An exciton moving across a magnetic field

An electron and a hole with mass ratio m_h/m_e = 1 have pseudomomentum K = 0.2 across a field B = 0.2, which puts their guiding centres K/B = 1 apart. In units with reduced mass and Coulomb coupling 1, their relative motion has H = ½p² + 0.005(x − 1)² + 0.005y² − 1/r. Enclose E, the lowest level with even parity under y → −y and odd parity under z → −z, in the 3D continuum.

Bounds, including intermediate ones, are rounded outwards (lower ones down, upper ones up). Gaps and percentages come from the printed numbers.

Expanded, H = H₀ − 1/r with H₀ = ½p² + 0.005ρ² − 0.01x + 0.005, where ρ² = x² + y². Its normal modes have Ω = 0.1 along x; Ω = 0.1 along y, and motion along z is free. So its spectrum in the sector starts at E₀ = 0.1.

Dropping the harmonic terms leaves the Coulomb level n = 2, so E ≥ −1/8. Giving 0.445p² to the attraction puts its level n = 2 at −0.125/0.89. Then H₀ − 0.445p² starts at 0.1·√0.11 ≥ 0.0331. Together, E ≥ −0.1074. From above, the trial function r e^(−λr) with nℓ, abs(m) = 2p, 0 has ⟨H⟩ = 0.5λ² − 0.5λ + 0.005 + 0.015/λ², and λ = 0.62 gives E ≤ −0.0737.

To prove E ≥ ε, show that H − ε has no negative eigenvalue. For a share t of the kinetic energy, write H − ε = [t(p² + λ²)/2 − 1/r] + W. The bracket is diagonal in the Sturmians, which are Coulomb functions with the common exponent λ and ⟨1/r⟩ = 1. Its entries are tλn − 1, with n = radial nodes + ℓ + 1, so only the first few are negative. If W ≥ 0, then W ≥ WP(PWP)⁻¹PW for any projector P (Aronszajn), and with P on a few Sturmians that leaves a finite matrix. For one function φ, with w = ⟨s, Wφ⟩ on each Sturmian s, the determinant changes sign, so that one negative eigenvalue is lifted, if ⟨φ, Wφ⟩ + Σw²/(tλn − 1) < 0. Sturmians left out of a table have w = 0.

Take t = 0.61, λ = 0.7 and ε = −0.0875. Then H₀ − 0.305p² starts at 0.1·√0.39 ≥ 0.062449. That is at least ε + tλ²/2 = 0.06195, so W ≥ 0. For the single Sturmian φ with nℓ, abs(m) = 2p, 0,
  Wφ = [0.546/r − 0.1525 + 0.005ρ² − 0.01x]φ.
The table has each operator's element between s and φ at λ = 1. By scaling, w is their sum with the weights −0.1525/0.7 ≈ −0.217857, 0.005/0.7³ ≈ 0.0145773 and −0.01/0.7² ≈ −0.0204082, plus 0.546 for s = φ.
s (nℓ, abs(m)) | overlap | ρ² | x | w | tλn − 1 | w²/(tλn − 1)
2p, 0 | 2 | 6 | 0 | 0.19775 | −0.146 | −0.26784
3p, 0 | −1 | −9 | 0 | 0.086661 | 0.281 | 0.026726
3d, 1 | 0 | 0 | −3 | 0.061225 | 0.281 | 0.013340
4p, 0 | 0 | 9√10/5 | 0 | 0.082975 | 0.708 | 0.0097244
4d, 1 | 0 | 0 | √6/2 | −0.024995 | 0.708 | 8.82e-4
4f, 0 | 0 | −12√10/5 | 0 | −0.11063 | 0.708 | 0.017287
5p, 0 | 0 | −3√5/5 | 0 | −0.019558 | 1.135 | 3.37e-4
5f, 0 | 0 | 6√5/5 | 0 | 0.039115 | 1.135 | 0.00135
The last column and ⟨φ, Wφ⟩ = 0.19775 add up to −4.4e-4 < 0. That lifts the bracket's only negative entry, so E ≥ −0.0875.

A mixture φ = Σ c·s does better, at t = 0.48, λ = 0.8 and ε = −0.084. Then H₀ − 0.24p² starts at 0.1·√0.52 ≥ 0.072111. That covers ε + tλ²/2 = 0.0696. With ⟨X⟩ for ⟨s, Xφ⟩ at λ = 0.8,
  w = ⟨s, Wφ⟩ = 0.416·n·c − 0.231⟨1⟩ + 0.005⟨ρ²⟩ − 0.01⟨x⟩.
s (nℓ, abs(m)) | c | ⟨1⟩ | ⟨ρ²⟩ | ⟨x⟩ | w | tλn − 1 | w²/(tλn − 1)
2p, 0 | 15 | 42.50 | 231.3 | 4.688 | 3.772 | −0.232 | −61.33
3p, 0 | −4 | −33.750 | −414.11 | −7.0313 | 0.8040 | 0.152 | 4.253
3d, 1 | −1 | −3.750 | −46.88 | −92.51 | 0.3090 | 0.152 | 0.6282
4p, 0 | 0 | 7.9057 | 342.23 | 4.4470 | −0.1595 | 0.536 | 0.047
4d, 1 | 0 | 1.531 | 57.41 | 59.72 | −0.6638 | 0.536 | 0.8221
4f, 2 | 0 | 0 | 0 | 7.655 | −0.07655 | 0.536 | 0.011
4f, 0 | 1 | 5.0000 | −284.64 | −5.9293 | −0.8549 | 0.536 | 1.364
5p, 0 | 0 | 0 | −131.94 | −1.0482 | −0.6492 | 0.92 | 0.46
5d, 1 | 0 | 0 | −30.69 | −10.44 | −0.04905 | 0.92 | 0.0026
5f, 2 | 0 | 0 | 0 | −2.706 | 0.02706 | 0.92 | 8.0e-4
5f, 0 | 0 | −1.768 | 134.2 | 2.096 | 1.058 | 0.92 | 1.217
5g, 1 | 0 | 0 | 31.32 | −13.21 | 0.2887 | 0.92 | 0.091
6p, 0 | 0 | 0 | 15.204 | 0 | 0.07602 | 1.304 | 0.0044
6d, 1 | 0 | 0 | 6.264 | −0.7923 | 0.03924 | 1.304 | 0.0012
6f, 0 | 0 | 0 | −1.5008 | 0 | −0.007504 | 1.304 | 4.3e-5
6g, 1 | 0 | 0 | −9.904 | 4.176 | −0.09128 | 1.304 | 0.0064
6h, 0 | 0 | 0 | −66.03 | 0 | −0.3302 | 1.304 | 0.084
7p, 0 | 0 | 0 | 1.981 | 0 | 0.009905 | 1.688 | 5.8e-5
7f, 0 | 0 | 0 | −7.845 | 0 | −0.03923 | 1.688 | 9.1e-4
7h, 0 | 0 | 0 | 19.06 | 0 | 0.09530 | 1.688 | 0.0054
Here Σ cw = 52.20 and the last column sums to −52.33. Their total is negative, so E ≥ −0.084.

Now P takes all Sturmians with n ≤ N. The upper bound is Rayleigh–Ritz's in the same shells, with its own λ, and both are checked in interval arithmetic.
N | functions | λ | t | lower | upper | gap/binding | seconds, given λ
2 | 1 | 0.65 | 0.68 | −0.0873 | −0.0733 | 0.077 | 0.02
3 | 3 | 0.55 | 0.828 | −0.0839 | −0.0774 | 0.036 | 0.02
4 | 7 | 0.55 | 0.82 | −0.0833 | −0.0809 | 0.013 | 0.01
6 | 22 | 0.8 | 0.48 | −0.082259 | −0.082115 | 7.9e-4 | 0.02
8 | 50 | 0.8 | 0.48 | −0.0821921 | −0.0821817 | 5.7e-5 | 0.02
11 | 125 | 1 | 0.32 | −0.08218673 | −0.08218629 | 2.4e-6 | 0.06
15 | 308 | 1 | 0.32 | −0.0821864605 | −0.0821864558 | 2.6e-8 | 0.6
The binding energy obeys 0.1821864558 ≤ E₀ − E ≤ 0.1821864605, and relative gaps use its lower end. The earlier lower bounds fall short of the best upper one by 23% (free atom), 14% (shared kinetic energy), 2.9% (one-function projection) and 1.0% (mixture).

Perturbation theory from −1/8 adds 0.065 at first order, and −0.04224 (ℓ = 1), −0.0078 (ℓ = 2) and −0.02496 (ℓ = 3) at second order. Its total, −0.1350, is below the best lower bound by 29% of the binding energy.

Keeping only the lowest angular momenta, at N = 8 and the same λ, with t searched afresh:
max ℓ | its weight in ψ at N = 15 (uncertified) | lower | upper
1 | 0.9691 | −0.0871 | −0.0761
2 | 0.0122 | −0.0843 | −0.0783
3 | 0.0174 | −0.08243 | −0.08178
4 | 6.0e-4 | −0.08230 | −0.08197
5 | 5.9e-4 | −0.082208 | −0.082155

The best Ritz function's moments (uncertified), with the first trial's in brackets, are ⟨1/r⟩ ≈ 0.292 (0.310), ⟨x²⟩ ≈ 3.35 (3.90), ⟨y²⟩ ≈ 3.14 (3.90), ⟨z²⟩ ≈ 14.1 (11.7) and ⟨x⟩ ≈ 0.404 (0).

Other levels, bounded the same way:
sector | level | lower | upper | level − E ≥ | ≤
even in y, even in z | 1 | −0.48558 | −0.48556 | −0.40340 | −0.40337
odd in y, even in z | 1 | −0.04722 | −0.04720 | 0.03496 | 0.03499
odd in y, odd in z | 1 | 0.06991 | 0.06992 | 0.15209 | 0.15211

The sector's lowest level of H + gx is concave in g, and its slope is the mean ⟨x⟩. So the chords between lower bounds at ±g and E ≤ −0.0821864558 enclose that mean.
g | lower at g | lower at −g | mean ≥ | ≤
0.003 | −0.0811612913 | −0.0835867309 | 0.34 | 0.47
0.0003 | −0.0820672376 | −0.0823094316 | 0.397 | 0.410
0.00003 | −0.0821743698 | −0.0821985888 | 0.4028 | 0.4045
The exciton's velocity is dE/dK = 0.05·(1 − ⟨x⟩), so 0.029775 ≤ dE/dK ≤ 0.029860, against 0.05 without the field.